Casimir bounds for Mn₁₁ as an 11-site fragment of the kagome lattice

All 11 sites are Mn³⁺ (s = 2). H = Σ J Sᵢ·Sⱼ over 14 bonds (model values, cm⁻¹):
J = 20 on 1–4, 2–5, 2–6, 3–7, 4–5, 4–8, 5–6, 5–8, 6–7, 6–9, 7–9, 8–10, 9–11, 10–11
Bound E₀, the lowest of its 4.9×10⁷ energies, by splitting H into solvable pieces.

Bounds are rounded outwards (lower ones down, upper ones up). Gaps, the slack and its shares come from the printed numbers.

If H is a sum of pieces, E₀ is at least the sum of their lowest eigenvalues. S(A) sums the spins on the sites A, so S(A)² = Σ s(s+1) + 2Σ Sᵢ·Sⱼ. Two such spins of sizes a and b, coupled to c (written a ⊗ b → c), have S(A)·S(B) = [c(c+1) − a(a+1) − b(b+1)]/2. Images are under (1 3)(4 7)(5 6)(8 9)(10 11).

Minimizing each bond, E₀ ≥ −14×20×2×(2 + 1) = −1680. That would need S₅·S(2,4,6,8) = −4×6 = −24, below its minimum −18.

A star is a site with some of its neighbours. A linear program shares the couplings among stars:
  20 S₄·S(1,5,8) ≥ −20×2×(6 + 1) = −280; likewise S₇·S(3,6,9)
  10 S₅·S(2,6,8) ≥ −10×2×(6 + 1) = −140; likewise S₆·S(2,5,9)
  10 S₂·S(5,6) ≥ −10×2×(4 + 1) = −100
  10 S₈·S(5,10) ≥ −10×2×(4 + 1) = −100; likewise S₉·S(6,11)
  10 S₁₀·S(8,11) ≥ −10×2×(4 + 1) = −100; likewise S₁₁·S(9,10)
Pairs in several pieces get their full J: 2×10 = 20 on 2–5, 5–6, 5–8, 8–10, 10–11 (and pairs equivalent by symmetry). So E₀ ≥ −2×280 − 2×140 − 100 − 2×100 − 2×100 = −1340. No weights do better: ⟨Sᵢ·Sⱼ⟩ = −6 on 1–4, 3–7, 8–10, 9–11; −5 on 2–5, 2–6, 5–6; −4 on 4–5, 4–8, 5–8, 6–7, 6–9, 7–9, 10–11 obeys all such inequalities at this energy. But it makes S(2,5,6)² = 18 + 2×(−3×5) = −12, below its minimum 0.

Adding triangles:
  10 S(2,5,6)² ≥ 0
  10 S(4,5,8)² ≥ 0; likewise S(6,7,9)²
  10 S₁₀·S(8,11) ≥ −10×2×(4 + 1) = −100; likewise S₁₁·S(9,10)
  20 S₁·S₄ ≥ −20×2×(2 + 1) = −120; likewise S₃·S₇
  10 S₈·S₁₀ ≥ −10×2×(2 + 1) = −60; likewise S₉·S₁₁
Pairs in several pieces get their full J: 2×10 = 20 on 8–10, 10–11 (and pairs equivalent by symmetry). Subtract the squares' s(s+1) terms, 90×6 = 540. So E₀ ≥ −2×100 − 2×120 − 2×60 − 540 = −1100.

S(A)², S(B)² and S(A)·S(B) commute, so mixed pieces are solvable too, bonded or not:
  10 S₄·S(1,5,8) + 2.5 S(1,5,8)² is least at 2 ⊗ 4 → 2: 10×(−10) + 2.5×20 = −50 [2 images]
  8.3 S₈·S(4,5,10) + 1.65 S(4,5,10)² is least at 2 ⊗ 5 → 3: 8.3×(−12) + 1.65×30 = −50.1 [2 images]
  −3.3 S₁₀·S(4,5,8) + 3.35 S(4,5,8)² is least at 2 ⊗ 0 → 2: −3.3×0 + 3.35×0 = 0 [2 images]
  10 S(2,5,6)² ≥ 0
  −5 S₈·S(1,4) + 5 S(1,4)² is least at 2 ⊗ 1 → 3: −5×2 + 5×2 = 0 [2 images]
  10 S₁₀·S(8,11) ≥ −10×2×(4 + 1) = −100; likewise S₁₁·S(9,10)
  −5 S₁·S₅ ≥ −5×2×2 = −20; likewise S₃·S₆
  5 S₈·S₁₀ ≥ −5×2×(2 + 1) = −30; likewise S₉·S₁₁
Pairs in several pieces get their full J: 2×10 = 20 on 1–4, 10–11; 5 − 5 = 0 on 1–5, 1–8; 10 + 6.7 + 3.3 = 20 on 4–5; 10 + 8.3 + 6.7 − 5 = 20 on 4–8; 3.3 − 3.3 = 0 on 4–10, 5–10; 8.3 + 6.7 + 5 = 20 on 5–8; 10 + 8.3 + 5 − 3.3 = 20 on 8–10 (and pairs equivalent by symmetry). Subtract the squares' s(s+1) terms, 95×6 = 570. So E₀ ≥ −2×50 − 2×50.1 − 2×100 − 2×20 − 2×30 − 570 = −1070.2.

Any state's mean energy bounds E₀ from above. A collinear state with 2, 3, 4, 9, 10 down frustrates 5–6, 5–8, 6–7 and gives −11×80 + 3×80 = −640. In a coupled state Sᵢ acts as gᵢS(A) (projection theorem), with g = 1 at first. Joining A to B adds the energy K times the product S(A)·S(B), where K = Σ J gᵢgⱼ over the bonds between them:
  Align S(2,4) to 4: g = 1/2.
  Align S(8,11) to 4: g = 1/2.
  S₃ with S₇, 2 ⊗ 2 → 0: product (0 − 6 − 6)/2 = −6, K = 20, energy −120.
  S₁ with S(2,4), 2 ⊗ 4 → 2: product (6 − 6 − 20)/2 = −10, K = 20×(1/2) = 10, energy −100; g scales by (6 − 10)/6 = −2/3 and 5/3.
  S(1,2,4) with S₅, 2 ⊗ 2 → 2: product (6 − 6 − 6)/2 = −3, K = 2×20×(5/6) = 100/3, energy −100; g scales by 1/2 and 1/2.
  S(1,2,4,5) with S₉, 2 ⊗ 2 → 4: product (20 − 6 − 6)/2 = 4, K = 0, energy 0; g scales by 1/2 and 1/2.
  S(1,2,4,5,9) with S₆, 4 ⊗ 2 → 2: product (6 − 20 − 6)/2 = −10, K = 20×(5/24) + 20×(1/4) + 20×(1/2) = 115/6, energy −575/3; g scales by (20 − 10)/6 = 5/3 and −2/3.
  S(1,2,4,5,6,9) with S₁₀, 2 ⊗ 2 → 4: product (20 − 6 − 6)/2 = 4, K = 0, energy 0; g scales by 1/2 and 1/2.
  S(1,2,4,5,6,9,10) with S(8,11), 4 ⊗ 4 → 0: product (0 − 20 − 20)/2 = −20, K = 20×(25/144)×(1/2) + 20×(5/24)×(1/2) + 20×(5/12)×(1/2) + 2×20×(1/2)×(1/2) = 1295/72, energy −6475/18.
So E₀ ≤ −120 − 2×100 − 575/3 − 6475/18 = −15685/18, with S = 0.

method | certified E₀ | relative gap to −938.23
14 bonds | ≥ −1680.00 | 79%
+ 41 stars | ≥ −1340.00 | 43%
+ 3 triangles | ≥ −1100.00 | 17%
15 pieces as above | ≥ −1070.20 | 14%
best mixed pieces found on pairs, ≤ 6 connected sites, stars or bicliques (0.5 s) | ≥ −1045.89 | 11%
SDP, ⟨O†O⟩ ≥ 0 for O linear in the spins (30 moments, <0.1 s) | ≥ −1140.01 | 22%
SDP, O quadratic (820 moments, 0.7 s) | ≥ −960.53 | 2.4%
collinear | ≤ −640.00 | 32%
coupled | ≤ −871.38 | 7.1%
matrix-product state (80 multiplets kept, S = 0, 1 s) | ≤ −938.23 | 0

Uncertified ⟨Sᵢ·Sⱼ⟩, averaged over images, in the matrix-product state (coupled state in brackets): −5.47 (−5.50) on 1–4, −2.89 (−2.29) on 2–5, −1.85 (−1.25) on 4–5, −2.12 (−0.87) on 4–8, −2.15 (−2.50) on 5–6, −2.83 (−3.54) on 5–8, −4.89 (−4.58) on 8–10, −4.67 (−5.00) on 10–11. The last split's slack, −938.23 + 1070.2 = 131.97, divides among its pieces by how far their means in that state (from unrounded correlations) exceed their minima:
piece | mean | minimum | share with images
−3.3 S₁₀·S(4,5,8) + 3.35 S(4,5,8)² | 18.2 | 0 | 28%
−5 S₁·S₅ | −8 | −20 | 18%
10 S(2,5,6)² | 21.6 | 0 | 16%
−5 S₈·S(1,4) + 5 S(1,4)² | 6.8 | 0 | 10%
5 S₈·S₁₀ | −24.5 | −30 | 8%
8.3 S₈·S(4,5,10) + 1.65 S(4,5,10)² | −45.3 | −50.1 | 7%
10 S₁₀·S(8,11) | −95.7 | −100 | 7%
10 S₄·S(1,5,8) + 2.5 S(1,5,8)² | −46.3 | −50 | 6%